A dilute three-dimensional Bose gas with three repulsive steps

Spinless bosons fill space, with ħ = mass = 1 and a pair potential v(r) that is 100 up to r = 0.1, 9 up to r = 0.8, 0.25 up to r = 1 and 0 beyond. We bound the ground-state energy per particle, e, in the thermodynamic limit, at the densities n = 0.0002, n = 2×10⁻⁸, n = 5×10⁻¹² and n = 5×10⁻¹⁶.

Bounds on e are rounded outwards (lower ones down, upper ones up), and the gaps between them come from the printed numbers. Each k² is rounded down.

Solve ∇²f = vf outwards, with sinh(κr)/r and cosh(κr)/r, κ = √v: κ = 10 gives f′/f = 3.130 at r = 0.1, κ = 3 gives f′/f = 1.807 at r = 0.8 and κ = 0.5 gives f′/f = 0.9305 at r = 1. Matching 1 − a/r gives the scattering length a = 0.9305/1.9305 = 0.4820. Energies marked * are in units of the dilute limit, 2πna. The mean field would give e* ≤ 3.335.

Dyson's lemma. If −∇²f + vf = k²f has f > 0 and f′ ≥ 0 up to R, then integrating along rays in the other particles' Voronoi cells gives H ≥ k²X/2, where X counts the particles with a neighbour within R. The others form a packing, so their share is at most √2/(nR³) (Hales), and e ≥ k²(1 − share)/2.

From above, take such an f with f′(b) just above 0, scaled to 1 from b on. Its product over pairs has e = (n/2)∫g(v − ½∇²ln f) (Jackson–Feenberg). The bracket is nonnegative, and as f ≤ 1 the pair distribution obeys g ≤ f²/(1 − h)², with h = n∫(1 − f²). So e ≤ e₂/(1 − h)², where e₂ = (n/2)∫(f′² + vf²).

Quantity | n = 0.0002 | n = 2×10⁻⁸ | n = 5×10⁻¹² | n = 5×10⁻¹⁶
na³ | 0.0000224 | 2.24×10⁻⁹ | 5.60×10⁻¹³ | 5.60×10⁻¹⁷
R | 24 | 530 | 8800 | 190000
k² | 0.000108 | 9.72×10⁻⁹ | 2.12×10⁻¹² | 2.1×10⁻¹⁶
packed share | 0.512 | 0.475 | 0.415 | 0.412
e* ≥ | 0.0435 | 0.0421 | 0.0409 | 0.0407
b | 8 | 200 | 3000 | 60000
h | 0.0160 | 0.000972 | 0.0000546 | 2.18×10⁻⁶
e₂* | 1.0770 | 1.0029 | 1.0002 | 1.0000
e* ≤ | 1.1124 | 1.0049 | 1.0004 | 1.0001

Cells (Lieb–Yngvason). In Neumann cells of side ℓ, keep a share η of the kinetic energy, with gap Δ = ηπ²/(2ℓ²), and turn the rest into UX, with U = (1 − η)k²/2. In the constant state |0⟩ of p particles, let q be the chance that a pair is within R, and q₀ ≤ 1 its value without walls. Then ⟨X⟩ ≥ x = p(q/q₀)(1 − (1 − q₀)^(p−1)), and counting pairs gives ⟨X²⟩/⟨X⟩ ≤ w = min(p, p(p − 1)q[2 + (p − 2)(4q₀ + (p − 3)q)]/x). Since X ≥ X|0⟩⟨0|X/⟨X⟩, the cell's energy Eₚ is at least the smaller root of E² − (Δ + Uw)E + ΔUx, and E₁ = 0. If Eₚ ≥ μp − c up to a p at which Eₚ ≥ μp, superadditivity extends that to all p, and e ≥ μ − c/(nℓ³). The tables show a few p, and their x, w and Eₚ* use unrounded inputs.

n = 0.0002: ℓ = 22, R = 9.3, k² = 0.00197 and η = 0.34 give Δ* = 5.72, U* = 1.07 and q = 0.1866. Take μ* = 0.2955.
p | 2 | 4 | 6
x | 0.3732 | 1.605 | 3.010
w | 2.000 | 4.000 | 6.000
Eₚ* | 0.3030 | 1.107 | 1.781
Eₚ* − μ*p | −0.288 | −0.075 | 0.008
The worst of all p ≤ 6 is p = 1, so e* ≥ 0.2955 − 0.2955/2.1296, which certifies 0.156.

n = 2×10⁻⁸: ℓ = 670, R = 130, k² = 6.62×10⁻⁷ and η = 0.24 give Δ* = 43.6, U* = 4.15 and q = 0.02435. Take μ* = 0.7281.
p | 2 | 5 | 11 | 16
x | 0.04870 | 0.4651 | 2.338 | 4.744
w | 2.000 | 2.632 | 5.561 | 10.03
Eₚ* | 0.1704 | 1.591 | 7.103 | 11.67
Eₚ* − μ*p | −1.2858 | −2.0495 | −0.9061 | 0.0204
The worst of all p ≤ 16 is p = 5, so e* ≥ 0.7281 − 2.0495/6.01526, which certifies 0.387.

n = 5×10⁻¹²: ℓ = 15000, R = 1700, k² = 2.94×10⁻¹⁰ and η = 0.13 give Δ* = 188, U* = 8.45 and q = 0.005350. Take μ* = 1.195.
p | 2 | 8 | 16 | 35 | 53
x | 0.01070 | 0.2942 | 1.231 | 5.765 | 12.67
w | 2.000 | 2.349 | 3.459 | 9.335 | 19.65
Eₚ* | 0.08296 | 2.272 | 9.404 | 40.45 | 71.16
Eₚ* − μ*p | −2.30704 | −7.288 | −9.716 | −1.375 | 7.825
The worst of all p ≤ 53 is p = 16, so e* ≥ 1.195 − 9.716/16.875, which certifies 0.619.

n = 5×10⁻¹⁶: ℓ = 470000, R = 28000, k² = 6.58×10⁻¹⁴ and η = 0.057 give Δ* = 841, U* = 20.5 and q = 0.0008275. Take μ* = 1.565.
p | 2 | 25 | 51 | 125 | 198
x | 0.001655 | 0.4915 | 2.065 | 12.15 | 29.63
w | 2.000 | 2.526 | 4.210 | 15.68 | 37.39
Eₚ* | 0.03233 | 9.589 | 40.11 | 222.9 | 436.0
Eₚ* − μ*p | −3.09767 | −29.536 | −39.705 | 27.275 | 126.13
The worst of all p ≤ 198 is p = 51, so e* ≥ 1.565 − 39.705/51.9115, which certifies 0.800.

Result | n = 0.0002 | n = 2×10⁻⁸ | n = 5×10⁻¹² | n = 5×10⁻¹⁶
e* ≥, cells reoptimized for Temple's Ux(Δ − Uw)/(Δ − Ux) | 0.132 | 0.343 | 0.610 | 0.797
best gap/upper bound | 86% | 61% | 38% | 20%